Anharmonic zero-point energy of SeBr₂

In dimensionless normal coordinates q ∈ ℝ³, without rotational and Coriolis terms, model SeBr₂ by H = Σωᵢ(pᵢ² + qᵢ²)/2 + V₃ + V₄ + 0.003Σqᵢ⁶, with pᵢ = −i∂ᵢ. In cm⁻¹, ω₁ = 290 (Se–Br stretch), ω₂ = 284 (Se–Br stretch) and ω₃ = 100 (bend), and

V₃ = −6.6q₁³ − 4.2q₁²q₃ − 25q₁q₂² + 2.1q₁q₃² − 1.4q₃³,
V₄ = 0.16q₁⁴ + 1.8q₁²q₂² − 0.31q₁²q₃² + 0.32q₂⁴ − 0.56q₂²q₃² + 0.12q₃⁴.

These are the leading terms, rounded, of a fit to B3LYP/def2-TZVPP gradients, and the sextic wall is added by hand. Bound the lowest eigenvalue E. All claims are about this model, not about experiment.

Bounds, including any figure marked "at least", are rounded outwards (lower ones down, upper ones up), and the threshold for t is rounded up. Widths and percentages come from the printed numbers.

The wall is needed. Without it, the potential along q = t(1, 0, 1) is 195t² − 10.1t³ − 0.03t⁴, negative beyond t = 18.4, so a wave packet moved out there has arbitrarily low energy.

The harmonic ground state has energy 337, plus ¾(0.16 + 0.32 + 0.12) + ¼(1.8 − 0.31 − 0.56) = 0.6825 from V₄ and 0.016875 from the wall. So E ≤ 337.699375. At second order, V₃'s mean slopes lower this by 21.35²/580 + 4.2²/200 = 0.874, and its three-quantum states by 0.233 (0.182 from q₁q₂²). The result, 336.592, is no bound.

For polynomials Wᵢ(q), ‖(∂ᵢ + Wᵢ)ψ‖² ≥ 0 says that pᵢ² ≥ ∂ᵢWᵢ − Wᵢ². So E ≥ L if the potential plus Σωᵢ(∂ᵢWᵢ − Wᵢ²)/2 − L is a sum of squares. A semidefinite program finds W and Gram matrices of sizes 13 and 7, which are then made exact and checked. The slack is the distance from L to the best upper bound, 336.5989, relative to the 1.10 by which the harmonic state lies above that.

terms in Wᵢ | coefficients | L | slack | time
linear | 7 | 270.8 | 5980% | 100 ms
linear, and qᵢ², qᵢ³ | 12 | 316.2 | 1850% | 100 ms
any quadratic (without qᵢ³) | 17 | 335.69 | 83% | 90 ms
cubic in qᵢ and one other mode | 30 | 336.528 | 6.4% | 100 ms
any cubic | 33 | 336.530 | 6.3% | 100 ms

Ritz's method gives E ≤ 336.829 with up to 2 quanta (10 states), 336.5992 with up to 4 quanta (35 states) and 336.5989 with up to 6 quanta (84 states). Up to 14 quanta change none of these digits.

The last certificate's largest terms are

W₁ ≈ 0.9993q₁ − 0.0502 − 0.0279q₂² − 0.0227q₁² − 0.0107q₁q₃
W₂ ≈ q₂ − 0.0591q₁q₂ + 0.0022q₂q₃ + 0.0012q₁²q₂ + 0.0008q₂³
W₃ ≈ 1.0007q₃ − 0.0264 − 0.0139q₃² − 0.0112q₁² + 0.0085q₁q₃

To first order, −25q₁q₂² calls for 2·(−25)/858 = −0.058 as the coefficient of q₁q₂ in W₂; the optimum has −0.059. The dual program is a relaxation: it minimizes the energy over moments of q that obey just these inequalities. The next table gives the fall in L when one Wᵢ alone is kept linear, and uncertified moments for linear W / cubic W / the best Ritz state.

mode | loss | ⟨q⟩ | ⟨q²⟩ | ⟨q⁴⟩
1 (290) | 17 | 0.031 / 0.074 / 0.074 | 0.627 / 0.508 / 0.507 | 24.99 / 0.71 / 0.78
2 (284) | 6.8 | 0 | 0.634 / 0.502 / 0.502 | 29.14 / 0.66 / 0.76
3 (100) | 1.5 | 0.040 / 0.042 / 0.042 | 0.613 / 0.503 / 0.502 | 21.36 / 0.76 / 0.76

Of the first row's slack, the second row (one-mode terms) removes 69%, and the fourth (those and pairs of modes) 99.89%. For this model of SeBr₂, 336.530 ≤ E ≤ 336.5989, a width of 0.020% of E. The harmonic value 337 is too high by at least 0.40, and the second-order one is not excluded. With the wall raised from 0.003, the same methods give [336.585, 336.634] (width 0.049) at 0.009 and [336.673, 336.755] (width 0.082) at 0.03.

Gaps and ratios use the printed bounds unless stated. Intermediate decimals and uncertified values are each rounded from full precision. The final lower bound is the row 'any cubic', and needs its whole certificate, not just the terms printed.